Zero-point isotope shift between ³²S¹²⁷I and ³⁴S¹²⁷I

The ²Π state of ³²S¹²⁷I, not rotating and with electron spin ignored, is modelled in cm⁻¹ on the whole line by

H = −1.68985 d²/dx² + V, V = 22870y² + 800y³ + 600y⁴ − 500y⁵, y = 1 − e⁻ˣ < 1.

Here x = 1.6(r − 2.329) for a bond length r in Å, and the reduced mass 25.5381 u gives the kinetic coefficient K = 1.68985. V was fitted to CCSD(T)/def2-TZVPP energies from 2.12 to 2.64 Å (rms error 0.9 cm⁻¹ about its unrounded minimum) and made to keep a single well outside that range; the rounded numbers define H.

For ³⁴S¹²⁷I (reduced mass 26.7956 u) V is the same and K = 1.61055. With E(K) the lowest eigenvalue, bound Δ = E(1.68985) − E(1.61055), and the rms spread of r in ³²S¹²⁷I. All claims are about this model, not about experiment.

Bounds, including derived ones and any figure marked "at least", are rounded outwards (lower ones down, upper ones up). Percentages of Δ come from the printed bounds, and ⟨V⟩ is the printed upper bound less the kinetic energy.

Sturm's theorem gives V ≥ 22689(y + 0.00012)² − 0.04, a Morse curve, so at each K used below

E(K) ≥ 1.00012√(22689K) − K/4 − 0.04.

This is 195.369 for ³²S¹²⁷I and 190.739 for ³⁴S¹²⁷I. The state exp(−px − be⁻ˣ) has kinetic energy Kp/2. For ³²S¹²⁷I, p = 115.93 and b = 116.4 give 97.952155 and ⟨V⟩ ≈ 98.260498, so E ≤ 196.212653, with energy variance 0.3039. For ³⁴S¹²⁷I, p = 118.73 and b = 119.2 give 95.610301 and ⟨V⟩ ≈ 95.951864, so E ≤ 191.562165, with energy variance 0.2717. From V ≥ 22700(y + 0.0003)² − 1, the next levels are at least 582.9 and 569.1. Temple's inequality subtracts 0.3039/386.69 and 0.2717/377.54, leaving the lower bounds 196.211866 and 191.561445.

Subtracting gives 3.8 ≤ Δ ≤ 5.5 with the Morse bound. But H is linear in K, so E(K) is concave, and the slope Δ/0.0793 lies between those of chords reaching a distance h further out on either side, to fictitious masses. Errors in E are then multiplied by 0.0793/h, while curvature costs more as h grows. With h = 0.2, the Morse formula gives E(1.88985) ≥ 206.584 and E(1.41055) ≥ 178.525, so

(206.584 − 196.212653)/0.2 ≤ Δ/0.0793 ≤ (191.562165 − 178.525)/0.2, or 4.1 ≤ Δ ≤ 5.2.

The table repeats this with three grades of bound on E, each also calculated at the fictitious masses. The last multiplies the trial state by a sextic in y (4 ms per mass), which gives [196.2123716, 196.2123717] and [191.5619075, 191.5619076] for the two real ones.

Δ from | Morse | Temple | Temple, 7 functions
subtraction | [3.8, 5.5] | [4.6497, 4.6513] | [4.6504640, 4.6504642]
h = 0.8 | [4.0, 5.6] | [4.1, 5.6] | [4.1, 5.6]
h = 0.2 | [4.1, 5.2] | [4.46, 4.87] | [4.46, 4.87]
h = 0.06 | [3.4, 5.9] | [4.55, 4.76] | [4.55, 4.76]
h = 0.02 | [1.2, 8.0] | [4.57, 4.73] | [4.58, 4.73]
h = 0.003 | [−18, 27] | [4.57, 4.73] | [4.59, 4.71]

With the Morse bound, chords at h = 0.2 narrow the width from 37% of Δ to 24%. With Temple's, subtraction (0.034% of Δ) beats the best chords (3.4%, at h = 0.02). With 7 functions, subtraction (4.3×10⁻⁶% of Δ) beats the best chords (2.6%, at h = 0.003). The table's best ends give 4.6504640 ≤ Δ ≤ 4.6504642 cm⁻¹. The harmonic rule √22870·(√1.68985 − √1.61055) = 4.66809 is too high by at least 0.017; less the Morse term 0.0793/4 it is 4.64827, too low by at least 0.0021.

The slope dE/dK is ⟨−d²/dx²⟩. Chords to K = 1.68985 ± 0.002, with 11 functions, put it between 57.927 and 57.963, so Heisenberg's inequality gives Var x ≥ 1/(4·57.963). In the other direction, the sum rule Σₙ(Eₙ − E₀)|x₀ₙ|² = 1.68985 gives Var x ≤ 1.68985/(E₁ − E₀). From V ≥ 22700(y + 0.0005)² − 1, E₂ ≥ 968, and Lehmann's method with 10 functions proves E₁ − E₀ ≥ 390.095. Dividing by the scale 1.6 Å⁻¹, the rms spread of r in ³²S¹²⁷I lies in [4.1046, 4.1136] pm. A grid solution has 4.1094 pm, with 0.40% of the sum rule beyond n = 1 (both uncertified). The harmonic value 4.09742 pm is too low by at least 0.0071 pm.

Gaps and ratios use the printed bounds unless stated. Intermediate decimals and uncertified values are each rounded from full precision.